Temple and Schur bounds for Ni₄ as a butterfly

All 4 sites are Ni²⁺ (s = 1). H = Σ J Sᵢ·Sⱼ over 5 bonds (model values, cm⁻¹):
J = 25 on 2–4
J = 20 on 1–4
J = 12 on 1–2
J = 10 on 1–3
J = 8 on 2–3
Bound E(S), the lowest energy of total spin S, and find the ground state's spin.

Bounds are rounded outwards (lower ones down, upper ones up), and the squared elements w and the terms of Schur's sum are rounded up. Errors and differences come from the printed numbers.

With S(…) summing spins, H is H₀ = 12 S₁·S₂ + 20 S(1,2)·S₄ + 8 S(1,2,4)·S₃ plus V = 2 S₁·S₃ + 5 S₂·S₄ − 8 S₃·S₄. If S(1,2) and S(1,2,4) have spins a and b, H₀ has Kambe's levels ε = −4 a(a+1) + 6 b(b+1) + 4 S(S+1) − 52. Piece by piece,
  2 S₁·S₃ ≥ −2×1×(1 + 1) = −4
  5 S₂·S₄ ≥ −5×1×(1 + 1) = −10
  −8 S₃·S₄ ≥ −8×1×1 = −8
So V ≥ −4 − 10 − 8 = −22.

By Weyl, a sector's nth level is at least its nth ε − 22; ρ is this bound for n = 2. Its first Kambe state has ⟨H⟩ = η ≥ E, where each bond of V adds J × projection factors × the dot product of the groups it joins. V's squared elements w to other states follow from 6j symbols, and only nonzero ones are listed. Temple gives E ≥ η − Σw/(ρ − η) if η < ρ. The Schur complement gives E ≥ L if L < ρ and Σ w/(ε − 22 − L) ≤ η − L.

S = 0, 3 multiplets: (a, b) = (2, 1) at ε = −64, (1, 1) at −48, (0, 1) at −40.
  η = −64 + 2×(3/4)×(−2) + 5×(1/2)×(−3) − 8×(−1/2)×(−2) = −82.5, and ρ = −70.
  To (1, 1) at −48: w = (2 + 5)²×5/12 < 20.42
  Temple: E ≥ −82.5 − 20.42/12.5 ≥ −84.134.
  Schur: L = −83.963 works, as 20.42/13.963 ≤ 1.4625 ≤ 1.463.

S = 1, 6 multiplets: (a, b) = (2, 1) at ε = −56, (1, 0) at −52, (1, 1) at −40, (0, 1) at −32, …
  η = −56 + 2×(3/4)×(−1) + 5×(1/2)×(−3) − 8×(−1/2)×(−1) = −69, and ρ = −74.
  To (1, 0) at −52: w = 2²×5/9 < 2.223
  To (1, 1) at −40: w = (2 + 2×5)²×5/48 = 15
  To (2, 2) at −32: w = (2 + 2×8)²×3/16 = 60.75
  To (1, 2) at −16: w = 2²×1/144 < 0.02778
  Temple fails, as η ≥ ρ.
  Schur: L = −75.083 works, as 2.223/1.083 + 15/13.083 + 60.75/21.083 + 0.02778/37.083 ≤ 2.0527 + 1.1466 + 2.8815 + 0.0008 = 6.0816 ≤ 6.083.

Diagonalization certifies −83.0314 ≤ E(0) ≤ −83.0313. Errors from that upper end, relative to η − E ≈ −82.5 + 83.0313 = 0.5313, with Schur and Ritz keeping the lowest Kambe states exactly:
  Weyl: ≥ −86 (559%)
  Temple: ≥ −84.134 (208%)
  1 state: ≥ −83.963 (175%), ≤ −82.5 (100%)
  2 states: ≥ −83.061 (5.6%), ≤ −83.016 (2.9%)
Second-order perturbation theory, −82.5 − 20.42/16 ≈ −83.776, is too low by 140% of η − E.

For other spins Weyl gives E(2) ≥ −62 from (2, 1), E(3) ≥ −14 from (2, 2), E(4) ≥ 54 from (2, 3). So S = 0 is lowest, by between −75.083 + 83.0313 = 7.9483 and −69 + 83.0314 = 14.0314 cm⁻¹.